Bounds from closed walks for the mass-imbalanced Hubbard model on the square lattice of staggered dimers at n = 1

Spin-½ electrons move on an infinite two-dimensional lattice with sites A and B in each cell. Each cell's bonds, with the far end's cell offset in brackets, are of three types:
  α (dimers): A–B, with t↑ = 1, t↓ = 0.2
  β (between dimers): B–A(1,0), B–A(0,1), with t↑ = 0.7, t↓ = 0.14
  γ (between dimers): B–A(1,1), with t↑ = 0.7, t↓ = 0.14
Each site has four bonds.

  H = Σ_bonds [−t↑ T↑_ij − t↓ T↓_ij] + Σ_sites U d_i,

with T↑_ij = c†_i↑ c_j↑ + h.c., T↓_ij = c†_i↓ c_j↓ + h.c., n_i = n_i↑ + n_i↓ and d_i = n_i↑ n_i↓. Here U = 10. There is n = 1 electron per site, with any magnetization, and e is the ground-state energy per site. What do closed walks prove about e and ⟨d⟩?

Bounds are rounded outwards (lower ones down, upper ones up). Gaps come from the printed bounds, as does the percentage after “at least”, which is rounded down.

The Langer–Mattis bound. The lattice is bipartite, with A on one side and B on the other, so averaging over particle–hole conjugation makes every ⟨n_iσ⟩ = ½. Then b_iσ = (2n_i,−σ − 1)c_iσ has {b, b†} = 1 and ⟨{c, b†}⟩ = 0, so c and b obey Pauli's principle as two orbitals would. Since d = (c†b + b†c)/4 + n_σ/2, H is quadratic in them apart from U/4 per site, and a level ε of the spin-up hopping matrix gives the block [[ε, 25/12], [25/12, 0]] for spin up and 0.2 times that for spin down, with U shared in the ratio of the hoppings. Filling the negative levels gives
  e ≥ 2.5 − avg √(0.36ε² + 6.25),
where avg is the mean over that matrix's spectrum. Freezing the down spins on either sublattice, with equal probability, puts the up spins in a staggered potential ±5, so
  e ≤ 2.5 − avg √(0.25ε² + 6.25).

At wave vector k the levels solve ε² − 2.47 − 2.38 cos k₁ − 2.38 cos k₂ − 1.4 cos(k₁ + k₂) − 0.98 cos(k₁ − k₂) = 0. Let w count the walks of j steps to each site, weighted by the product of their t. Then Σw², averaged over the start, is M_2j = avg ε^2j.
  From A (and likewise B), by j:
    1: 1 on B; 0.7 on B(−1,−1), B(−1,0), B(0,−1). Σw² = 2.47.
    2: 2.47 on A; 1.19 on A(−1,0), A(0,−1), A(0,1), A(1,0); 0.7 on A(−1,−1), A(1,1); 0.49 on A(−1,1), A(1,−1). Σw² = 13.2255.
    3: 4.626 on B; 4.095 on B(−1,−1), B(−1,0), B(0,−1); 1.68 on B(0,1), B(1,0); 1.323 on B(−2,−1), B(−1,−2), B(−1,1), B(1,−1); 1.176 on B(−2,0), B(0,−2); 0.7 on B(1,1); 0.49 on B(−2,−2); 0.343 on B(−2,1), B(1,−2). Σw² = 88.084417.
    4: 13.2255 on A; 8.7108 on 4 sites; 6.2902 on A(−1,−1), A(1,1); 5.2528 on A(−1,1), A(1,−1); 2.1021 on 4 sites; 1.666 on 4 sites; 1.1662 on 4 sites; 0.49 on A(−2,−2), A(2,2); 0.2401 on A(−2,2), A(2,−2). Σw² ≈ 647.56.
Carried on to j = 6, this gives M_2 = 2.47, M_4 = 13.2255, M_6 = 88.084417, M_8 ≈ 647.56, M_10 ≈ 5038.3 and M_12 ≈ 40673. Numbers marked ≈ are rounded from exact fractions, which the later steps use.

In x = ε², the square root has negative even derivatives and positive odd ones. So Gauss's quadrature overestimates its mean, and Radau's, with an extra node at x = 0, underestimates it.
  One Gauss node, at M_2: e ≥ 2.5 − √(0.36 × 2.47 + 6.25) ≥ −0.1720.
  One Radau node, at M_4/M_2 ≈ 5.3545 with weight M_2²/M_4 ≈ 0.46130: 2.5 − (0.5387) × 2.5 − (0.46130)√(0.25 × 5.3545 + 6.25) gives e ≤ −0.1175.
More nodes are zeros of the orthogonal polynomials P_(j+1) = εP_j − a_j P_(j−1), with a_j = 2.47, 35623/12350, ≈2.4239, ≈2.4082, ≈2.5287, ≈2.2794. An equation with ≈ has rounded coefficients, and the nodes solve the exact one. Each sum is of weight × square root, and its bound is certified from unrounded values.
  Gauss, to M_6: x² − 7.7783x + 5.987 ≈ 0 at 0.86615 and 6.91218; 0.73473 × 2.56160 + 0.26527 × 2.95608 ≈ 2.66624, so e ≥ −0.1663.
  Radau, to M_8: x² − 10.187x + 18.882 ≈ 0 at 2.43625 and 7.75029; 0.36789 × 2.50000 + 0.45710 × 2.61898 + 0.17501 × 2.86139 ≈ 2.61763, so e ≤ −0.1176.
  Gauss, to M_10: x³ − 12.715x² + 38.551x − 15.139 ≈ 0 at 0.45997, 3.97489 and 8.28036; 0.57729 × 2.53290 + 0.30095 × 2.77145 + 0.12176 × 3.03824 ≈ 2.66622, so e ≥ −0.1663.
  Radau, to M_12: x³ − 14.995x² + 61.769x − 58.177 ≈ 0 at 1.33720, 5.06111 and 8.59627; 0.27216 × 2.50000 + 0.41276 × 2.56599 + 0.22360 × 2.74140 + 0.09148 × 2.89811 ≈ 2.61763, so e ≤ −0.1176.
Walks of 16, 24 or 32 steps give −0.1663 ≤ e ≤ −0.1176, in <0.1 s. By Radau's rule the lower formula is at most −0.1662.

Anderson's bound instead spreads one cell of H − μN over equivalent terms of an operator h on the sites A00 B00 A01 B01 A10 A11, numbered from 1, and takes its lowest level over all particle numbers. Sites are named by position, so B10 is site B of cell (1,0). The best weights, at μ = 5, round to
  h = −0.174 T↓_12 − 0.026 T↓_34 − 0.157 T↓_23 − 0.114 T↓_25 − 0.009 T↓_46 − 0.14 T↓_26 − 0.954 T↑_12 − 0.046 T↑_34 − 0.723 T↑_23 − 0.658 T↑_25 − 0.019 T↑_46 − 0.7 T↑_26 + 0.749 d_1 + 17.847 d_2 + 0.912 d_3 − 0.006 d_4 + 0.122 d_5 + 0.376 d_6 − 0.374 n_1 − 8.924 n_2 − 0.456 n_3 + 0.003 n_4 − 0.061 n_5 − 0.188 n_6.
With 0, 1, 2, … electrons the lowest levels are about 0.00, −9.19, −9.67, −10.04, −10.23, −10.297, −10.297, −10.297, −10.23, −10.04, −9.67, −9.19, 0.00. The proved minimum gives e ≥ [−10.2972 + 5 × 2]/2 = −0.1486. A separate certificate, not shown, has less rounded coefficients, and its own minimum over all particle numbers gives −0.1485.
Below, U varies, and the best bounds' gap is relative to |upper bound|.
U | Langer–Mattis | cluster | upper bound | gap
2.5 | −0.4344 | −0.4996 | −0.3302 | 32%
5 | −0.2891 | −0.2957 | −0.2109 | 37%
10 | −0.1663 | −0.1485 | −0.1176 | 26%
20 | −0.0873 | −0.0718 | −0.0609 | 18%
40 | −0.0443 | −0.0350 | −0.0307 | 14%
The cluster is better at U = 10, 20 and 40. At large U the two formulas tend to −1.7784/|U| and −1.235/|U|.

At U = 10, a Hartree–Fock state (local spins up to 0.49, hardly any net spin) improves the upper bound to −0.1227, so at least 10% of the gap between the two 32-step bounds lies on the upper side. Thus −0.1485 ≤ e ≤ −0.1227. The lower bound comes from the separate certificate for the cluster. Since e is concave in U with slope ⟨d⟩, the chord to U = 20 gives ⟨d⟩ ≥ (−0.0718 + 0.1227)/10 ≥ 0.005, and that to U = 5 gives ⟨d⟩ ≤ (−0.1227 + 0.2891)/5 ≤ 0.034. Uncertified, the lower formula's slope is 0.015, and the best trial state has 0.011.